H₄³⁺ as a long rectangle: a lower bound from the local energy of a combination of Slater functions

An electron moves around these fixed nuclei, with positions (x, y, z) in bohr:
  1: charge 1 at (2.8, 1.4, 0)
  2: charge 1 at (2.8, −1.4, 0)
  3: charge 1 at (−2.8, 1.4, 0)
  4: charge 1 at (−2.8, −1.4, 0)
E is the ground-state energy. In atomic units, without the constant repulsion between the nuclei, H = −∇²/2 + V, where V is the sum over the nuclei of −(charge)/(distance from the nucleus). Write Δ for ∇².
A variational calculation with many Gaussians gives E ≈ −1.3013 (computed). The task is to prove a lower bound without a basis set.

Terms that are alike share a coefficient, and are written as sums:
  Σ is over all the nuclei
  Σ_K is over the pairs (1, 2) and (3, 4), 2.8 apart
  Σ_L is over the pairs (1, 3) and (2, 4), 5.6 apart
  Σ_M is over the pairs (1, 4) and (2, 3), 6.3 apart
Inside a sum, a is the electron's distance from the first nucleus and b from the second. So |∇a| = 1 and Δa = 2/a, and c = ∇a·∇b is the cosine of the angle between the directions to the two nuclei. Also r² = x² + y² + z².

For a positive function P, which may have cusps but no kink across a surface, the local energy of φ = P is
  W = Hφ/φ = V − ΔP/(2P).
For any state ψ, integration by parts gives ⟨ψ|H − W|ψ⟩ = ∫|∇ψ − ψ∇φ/φ|²/2 ≥ 0, so E ≥ inf W (Barta's inequality). If P is a linear combination of fixed functions, W ≥ a given bound is one linear constraint on the coefficients for each point, so the best bound comes from linear programs, and needs no integrals. Only a few constraints are active. Adding a multiple of f to P changes W at the rate ((V − W)f − Δf/2)/P. The sum of these rates, weighted by the active constraints' Lagrange multipliers, is the rate at which the best bound starts to change, so it gives the coefficient's sign. The exception is an f that outgrows P far away, as a negative coefficient would then make P negative. Limits are for ε → 0⁺. Where W diverges, the constraint is that its leading coefficient is not negative, and the rates are those of that coefficient. The rates use the printed coefficients. Multipliers and optimized values are only computed. The multipliers add up to 1, apart from those where W diverges, and negligible ones are left out. “Proved” means that P > 0 and W ≥ the bound were verified for all configurations by interval arithmetic on boxes, with 1/r as a coordinate far away, and with each pole bounded through its coefficient. Proved bounds are rounded down, and the gaps and their percentages come from the bounds and E as printed.

Far away, W tends to −k²/2 if P falls off as exp(−kr), so the bound can only approach E if k ≤ √(−2E) ≈ 1.61. Start with equal orbitals on all the nuclei, P = Σ(exp(−1.4a)). At a nucleus, W has a pole with coefficient 1.4/P minus the charge. For one nucleus of each kind:
  nucleus 1: P ≈ 1.020, coefficient 0.373
No pole is negative, and E ≥ −1.82 is proved, which leaves a gap of 0.52 to the computed E. W is lowest at (0, 0, 0), 3.1 from nuclei 1, 2, 3 and 4, which is constraint (1).

Each new term comes from a scan of simple ones, with exponents and constants sized from the variational calculation. Every candidate in turn is added, with all the coefficients roughly optimized, and is set aside if that fails or makes them very large. One of the rest is picked by how close its bound comes to the computed E, with a penalty for a long formula. The other candidates shown are sampled afterwards, favouring those that gain, but leaving out any that beat it or nearly tie. Pairs of the candidates shown are tried too, though some may be skipped. A pair is kept only if it looks clearly better than those tried that include the term picked and have no tiny coefficient. The search also tries dropping a term that it added earlier. These tries are reported only when they are adopted.

Round 1. About 70 candidates are tried for a term βf, including these:
  f = Σ_L((a + b)² exp(−0.7a − 0.7b)), Δf = Σ_L((4(a + b)/a − 1.4(a + b)²/a + 4(a + b)/b − 1.4(a + b)²/b + 4(1 + c) − 5.6(1 + c)(a + b) + 0.98(1 + c)(a + b)²) exp(−0.7a − 0.7b)). It outgrows P far away, so β ≥ 0.
  f = Σ_K(exp(−0.7a − 0.7b)/(a + b)), Δf = Σ_K((−1.4/(a(a + b)) − 1.4/(b(a + b)) + 0.98(1 + c)/(a + b) − 2/(a(a + b)²) − 2/(b(a + b)²) + 2.8(1 + c)/(a + b)² + 4(1 + c)/(a + b)³) exp(−0.7a − 0.7b)).
  f = Σ_K((a + b) exp(−0.7a − 0.7b)), Δf = Σ_K((2/a − 1.4(a + b)/a + 2/b − 1.4(a + b)/b − 2.8(1 + c) + 0.98(1 + c)(a + b)) exp(−0.7a − 0.7b)). It outgrows P far away, so β ≥ 0.
  f = Σ(a exp(−2a)), Δf = Σ((2/a − 8 + 4a) exp(−2a)).
  f = x² exp(−2√(5 + r²)), Δf = (2 + 4r²x²/(5 + r²) + 2r²x²/((5 + r²)√(5 + r²)) − 14x²/√(5 + r²)) exp(−2√(5 + r²)).
  f = Σ_M(ab exp(−a − b)), Δf = Σ_M((2a/b + 2b/a − 4a − 4b + 2c + 2ab − 2ac − 2bc + 2abc) exp(−a − b)).
  f = Σ_L(exp(−0.7a − 1.4b) + exp(−1.4a − 0.7b)), Δf = Σ_L((−1.4/a − 2.8/b + 2.45 + 1.96c) exp(−0.7a − 1.4b) + (−2.8/a − 1.4/b + 2.45 + 1.96c) exp(−1.4a − 0.7b)).
With all the coefficients optimized again:
  f | rate at (1) | best β | bound
  Σ_L((a + b)² exp(−0.7a − 0.7b)) | 14 | 0.63 | −1.65
  Σ_K(exp(−0.7a − 0.7b)/(a + b)) | −0.011 | no gain (meaning under about 1% of what is left to gain)
  Σ_K((a + b) exp(−0.7a − 0.7b)) | 1.4 | 0.98 | −1.50
  Σ(a exp(−2a)) | −0.14 | −0.13 | −1.79
  x² exp(−2√(5 + r²)) | −0.23 | −0.11 | −1.79
  Σ_M(ab exp(−a − b)) | 0.80 | 15 | −1.66
  Σ_L(exp(−0.7a − 1.4b) + exp(−1.4a − 0.7b)) | 0.063 | 0.70 | −1.77
Keep Σ_K((a + b) exp(−0.7a − 0.7b)), so that P = Σ(exp(−1.4a)) + β Σ_K((a + b) exp(−0.7a − 0.7b)).
With β = 1, E ≥ −1.502 is proved, which leaves a gap of 0.20.
At the optimum, the active constraint is:
  (1) (2.7, 0.6, 0), 0.81 from nucleus 1: multiplier 1

Round 2. About 70 candidates are tried for a term γf, including these:
  f = Σ_K(exp(−2a − 2b)), Δf = Σ_K((−4/a − 4/b + 8 + 8c) exp(−2a − 2b)).
  f = Σ(exp(−1.4a)/(5 + a)), Δf = Σ((−2.8/(a(5 + a)) + 1.96/(5 + a) − 2/(a(5 + a)²) + 2.8/(5 + a)² + 2/(5 + a)³) exp(−1.4a)).
  f = Σ_K(exp(−0.7a − 1.4b) + exp(−1.4a − 0.7b)), Δf = Σ_K((−1.4/a − 2.8/b + 2.45 + 1.96c) exp(−0.7a − 1.4b) + (−2.8/a − 1.4/b + 2.45 + 1.96c) exp(−1.4a − 0.7b)).
  f = Σ_M(b exp(−1.4a) + a exp(−1.4b)), Δf = Σ_M((2/b − 2.8b/a + 1.96b − 2.8c) exp(−1.4a) + (2/a − 2.8a/b + 1.96a − 2.8c) exp(−1.4b)).
  f = z² exp(−2√(5 + r²)), Δf = (2 + 4r²z²/(5 + r²) + 2r²z²/((5 + r²)√(5 + r²)) − 14z²/√(5 + r²)) exp(−2√(5 + r²)).
  f = Σ_K(exp(−0.7a − 0.7b)), Δf = Σ_K((−1.4/a − 1.4/b + 0.98(1 + c)) exp(−0.7a − 0.7b)).
With all the coefficients optimized again:
  f | rate at (1) | best γ | bound
  Σ_K(exp(−2a − 2b)) | 0.013 | 16 | −1.447
  Σ(exp(−1.4a)/(5 + a)) | −0.0036 | −2.0 | −1.489
  Σ_K(exp(−0.7a − 1.4b) + exp(−1.4a − 0.7b)) | 0.16 | 1.1 | −1.457
  Σ_M(b exp(−1.4a) + a exp(−1.4b)) | −0.34 | −0.091 | −1.452
  z² exp(−2√(5 + r²)) | −0.0010 | no gain
  Σ_K(exp(−0.7a − 0.7b)) | 0.11 | 0.55 | −1.471
Keep Σ_K(exp(−2a − 2b)), so that P = Σ(exp(−1.4a)) + β Σ_K((a + b) exp(−0.7a − 0.7b)) + γ Σ_K(exp(−2a − 2b)).
With γ = 20 and β = 1.4, E ≥ −1.449 is proved, which leaves a gap of 0.15.
At the optimum, the active constraints are:
  (1) (0, 1, 0), 2.8 from nuclei 1 and 3: multiplier 0.78
  (2) (2.34, 1.24, 0), 0.49 from nucleus 1: multiplier 0.22

Round 3. So far k = 1.4. Try other values in P = Σ(exp(−ka)) + β Σ_K((a + b) exp(−0.5ka − 0.5kb)) + γ Σ_K(exp(−2a − 2b)), optimizing the coefficients for each:
  k = 1.1: −1.508
  k = 1.2: −1.466
  k = 1.4: −1.447
  k = 1.5: −1.493
  k = 1.6: −1.563
So k stays at 1.4.

Round 4. About 70 candidates are tried for a term δf, including these:
  f = Σ_M(exp(−1.12a − 0.28b) + exp(−0.28a − 1.12b)), Δf = Σ_M((−2.24/a − 0.56/b + 0.0784(17 + 8c)) exp(−1.12a − 0.28b) + (−0.56/a − 2.24/b + 0.0784(17 + 8c)) exp(−0.28a − 1.12b)).
  f = Σ_M(b exp(−1.4a) + a exp(−1.4b)).
  f = Σ(a² exp(−1.4a)), Δf = Σ((6 − 8.4a + 1.96a²) exp(−1.4a)). It outgrows P far away, so δ ≥ 0.
  f = Σ_M(exp(−a − b)), Δf = Σ_M((−2/a − 2/b + 2 + 2c) exp(−a − b)).
  f = Σ(a exp(−4a)), Δf = Σ((2/a − 16 + 16a) exp(−4a)).
  f = Σ_L((a² − b²) exp(−4a) + (b² − a²) exp(−4b)), Δf = Σ_L((−24a + 8b²/a + 16a² − 16b² + 16bc) exp(−4a) + (8a²/b − 24b − 16a² + 16ac + 16b²) exp(−4b)).
With all the coefficients optimized again:
  f | rates at (1), (2) | weighted sum | best δ | bound
  Σ_M(exp(−1.12a − 0.28b) + exp(−0.28a − 1.12b)) | 0.046, 0.050 | 0.047 | 2.5 | −1.376
  Σ_M(b exp(−1.4a) + a exp(−1.4b)) | −0.53, 0.53 | −0.30 | −0.068 | −1.439
  Σ(a² exp(−1.4a)) | 0.51, −0.96 | 0.19 | 0.035 | −1.444
  Σ_M(exp(−a − b)) | 0.0082, 0.00096 | 0.0066 | 28 | −1.402
  Σ(a exp(−4a)) | −0.0015, 0.19 | 0.041 | 0.058 | −1.445
  Σ_L((a² − b²) exp(−4a) + (b² − a²) exp(−4b)) | 0.0046, 9.7 | 2.1 | no gain
Keep Σ_M(exp(−1.12a − 0.28b) + exp(−0.28a − 1.12b)), so that P = Σ(exp(−1.4a)) + β Σ_K((a + b) exp(−0.7a − 0.7b)) + γ Σ_K(exp(−2a − 2b)) + δ Σ_M(exp(−1.12a − 0.28b) + exp(−0.28a − 1.12b)).
With δ = 2.5, γ = 20 and β = 1.16, E ≥ −1.377 is proved, which leaves a gap of 0.076.
At the optimum, the active constraints are:
  (1) (3.38, 1.12, 0), 0.64 from nucleus 1: multiplier 0.48
  (2) (1.99, 0, 0), 1.6 from nuclei 1 and 2: multiplier 0.35
  (3) (0, 1.7, 0), 2.8 from nuclei 1 and 3: multiplier 0.17

Round 5. About 70 candidates are tried for a term ηf, including these:
  f = Σ_L(exp(−0.7a − 0.7b)), Δf = Σ_L((−1.4/a − 1.4/b + 0.98(1 + c)) exp(−0.7a − 0.7b)).
  f = Σ_K(exp(−0.7a − 1.4b) + exp(−1.4a − 0.7b)).
  f = Σ_K(exp(−a − b)), Δf = Σ_K((−2/a − 2/b + 2 + 2c) exp(−a − b)).
  f = Σ_M(exp(−a − b)).
With all the coefficients optimized again:
  f | rates at (1), (2), (3) | weighted sum | best η | bound
  Σ_L(exp(−0.7a − 0.7b)) | −0.0066, −0.0014, 0.051 | 0.0050 | no gain
  Σ_K(exp(−0.7a − 1.4b) + exp(−1.4a − 0.7b)) | 0.031, 0.023, −0.013 | 0.021 | 1.6 | −1.358
  Σ_K(exp(−a − b)) | 0.011, 0.022, −0.0070 | 0.012 | 3.4 | −1.355
  Σ_M(exp(−a − b)) | −0.00074, 0.00088, 0.0027 | 0.00041 | 8.9 | −1.374
Keep Σ_K(exp(−a − b)), so that P = Σ(exp(−1.4a)) + β Σ_K((a + b) exp(−0.7a − 0.7b)) + γ Σ_K(exp(−2a − 2b)) + δ Σ_M(exp(−1.12a − 0.28b) + exp(−0.28a − 1.12b)) + η Σ_K(exp(−a − b)).
With η = 3, δ = 4.9, γ = −2 and β = 0.8, E ≥ −1.357 is proved, which leaves a gap of 0.056.

In all, P = Σ(exp(−1.4a)) + 0.8 Σ_K((a + b) exp(−0.7a − 0.7b)) − 2 Σ_K(exp(−2a − 2b)) + 4.9 Σ_M(exp(−1.12a − 0.28b) + exp(−0.28a − 1.12b)) + 3 Σ_K(exp(−a − b))
gives E ≥ −1.357. The gap is 4.3% of the binding energy, −E.